One biased qubit and two modes with anisotropic and rotating-wave coupling

With Pauli matrices X, Y, Z and untruncated oscillators a and b, in units of a's quantum,
H = 0.1X + 0.25Z + a†a + 1.5b†b + [(0.8X + 0.4iY)a† + h.c.] + [(0.6X − 0.6iY)b† + h.c.].
Bound the ground energy E from below, by sums of squares and by constraints on the ground state's moments.

Bounds are rounded outwards (lower ones down, upper ones up). Gaps and percentages come from the printed numbers, unless stated otherwise.

H is real. A Ritz state with up to 10 quanta gives E ≤ −1.1669172, which is S ≈ 0.898 below the uncoupled level at −0.269. Dropping the squares A†A with A = 0.8X + 0.4iY + a and 1.5A†A with A = 0.4X − 0.4iY + b leaves −1.28 + 0.1X + 0.41Z, so E ≥ −1.7021, a gap of 0.60 S.

Any other squares A†A may be dropped too, if what remains acts on the qubit alone. Letting A combine a, a†, b, b† and qubit operators of the same symmetry gives −1.3996, closing 57% of that gap. Further terms in A, the best pair first, with the runners-up in brackets:
Za and Za†: −1.2040, 93% closed (in their place, the pair with Zb would reach about −1.2694 and that with iYb −1.3653).
iYa and iYa†: −1.1985, 94% closed (in their place, the pair with iYb would reach about −1.2001 and that with Xb −1.2002).
Xa and Xa†: −1.1897, 96% closed (in their place, the pair with Zb would reach about −1.1937 and that with iYb −1.1962).

Pruned and rounded, such a certificate is H = R + Σ Qᵢⱼvᵢ†vⱼ, with Q positive semidefinite and given by its lower triangle:
v = (X, iY, Z, a, a†, b, b†, Za, Za†),
Q = [0.268; −0.155, 0.788; −0.029, 0.05, 0.036; −0.023, 0.097, 0.034, 0.041; 0.023, −0.097, −0.034, −0.039, 0.041; 0.574, −0.458, 0.006, 0.006, −0.006, 1.456; 0.026, 0.142, −0.006, 0.006, −0.006, 0, 0.044; 0.112, 0.651, −0.026, 0.03, −0.03, −0.008, 0.19, 0.865; −0.094, 0.149, 0.026, 0.03, −0.03, −0.19, 0.008, 0.039, 0.053].
Expanding reproduces H's terms with oscillators, for example:
Xa: −0.023 + 0.023 + 0.651 + 0.149 = 0.8
iYa: −0.112 − 0.094 − 0.097 − 0.097 = −0.4
Xb: 0.574 + 0.026 = 0.6
iYb: 0.458 + 0.142 = 0.6
a†a: 0.041 + 0.041 + 0.865 + 0.053 = 1
b†b: 1.456 + 0.044 = 1.5
a: −0.026 + 0.026 = 0
Za: 0.034 − 0.034 = 0
Zb: 0.006 − 0.006 = 0
a²: −0.039 + 0.039 = 0
What remains is R = −1.23, so E ≥ −1.23. This short version closes 88% of the first gap.

Allowing every A that is linear in the oscillators is the same as minimizing ⟨H⟩ over moments of degree 2 with all ⟨A†A⟩ ≥ 0, and gives −1.1877. An eigenstate also has ⟨[H, O]⟩ = 0, which that optimum violates. Of the most violated cases, these four gain most, with shares from unrounded bounds:
[H, Xa] = −0.8 + 0.4Z − Xa + 0.5iYa − 0.8(Za² − Za†a) + 1.2(Zab − Zb†a) has the mean 0.078. Imposed alone, it closes 8.3% of what is left.
[H, Xb] = −0.6 − 0.6Z − 1.5Xb + 0.5iYb − 0.8(Zab − Za†b) + 1.2(Zb² − Zb†b) has the mean 0.064. Imposed alone, it closes 5.3% of what is left.
[H, iYb] = −0.6 − 0.6Z + 0.5Xb − 1.5iYb − 0.2Zb − 1.6(Zab + Za†b) − 1.2(Zb² + Zb†b) has the mean 0.061. Imposed alone, it closes 2.3% of what is left.
[H, Za] = −0.4X − 0.8iY − 0.2iYa − Za + 0.8(Xa² − Xa†a) − 1.6i(Ya² + Ya†a) − 1.2(Xab − Xb†a) − 1.2i(Yab + Yb†a) has the mean 0.049. Imposed alone, it closes 1.7% of what is left.
A ground state has ⟨O†[H, O]⟩ ≥ 0 as well, since O cannot lower its energy. The cases that limit the fourth moments are
O = a²: ⟨1.6Xa†²a + 0.8iYa†²a + 2a†²a²⟩ ≤ 0.
O = ab: ⟨0.6Xa†b†a − 0.6iYa†b†a + 0.8Xa†b†b + 0.4iYa†b†b + 2.5a†b†ab⟩ ≤ 0.
O = b²: ⟨1.2Xb†²b − 1.2iYb†²b + 3b†²b²⟩ ≤ 0.

In the table O runs over the products whose commutator fits the degree, and ⟨Oᵢ†[H, Oⱼ]⟩ is a positive matrix.
constraints | moments | lower bound | gap/S | time
degree 2: squares | 32 | −1.1877 | 0.023 | 10 ms
and [H, O] | 32 | −1.1761 | 0.010 | 20 ms
and O†[H, O] | 32 | −1.1761 | 0.010 | 20 ms
degree 4: squares alone | 145 | −1.1877 | 0.023 | 80 ms
and O†[H, O] for O = a², ab, b² | 145 | −1.16776 | 9.4e-4 | 60 ms
and [H, O] | 145 | −1.16725 | 3.7e-4 | 70 ms
and O†[H, O] | 145 | −1.1669217 | 5.0e-6 | 0.2 s
Squares of degree 4 alone gain nothing, as their quartic terms cannot cancel. The solver's residuals are bounded with the ground state's ‖aᵏψ‖ ≤ 1.2ᵏ and ‖bᵏψ‖ ≤ 0.8ᵏ, which follow from taking those powers for O. Maximizing ⟨H⟩ under the last row's constraints gives E ≤ −1.1581 with no trial state.

With ⟨H⟩ held below the Ritz bound, the sixth row encloses these moments of the equal mixture of ground states:
moment | first row's optimum (uncertified) | proved
⟨X⟩ | −0.545 | [−0.65, −0.62]
⟨Z⟩ | −0.286 | [−0.279, −0.274]
⟨Xa⟩ | −0.709 | [−0.681, −0.678]
⟨iYa⟩ | 0.286 | [0.259, 0.264]
⟨Xb⟩ | −0.263 | [−0.259, −0.255]
⟨iYb⟩ | −0.108 | [−0.105, −0.103]
⟨a²⟩ | 0.453 | [0.437, 0.441]
⟨a†a⟩ | 0.573 | [0.525, 0.528]
⟨b†b⟩ | 0.115 | [0.111, 0.114]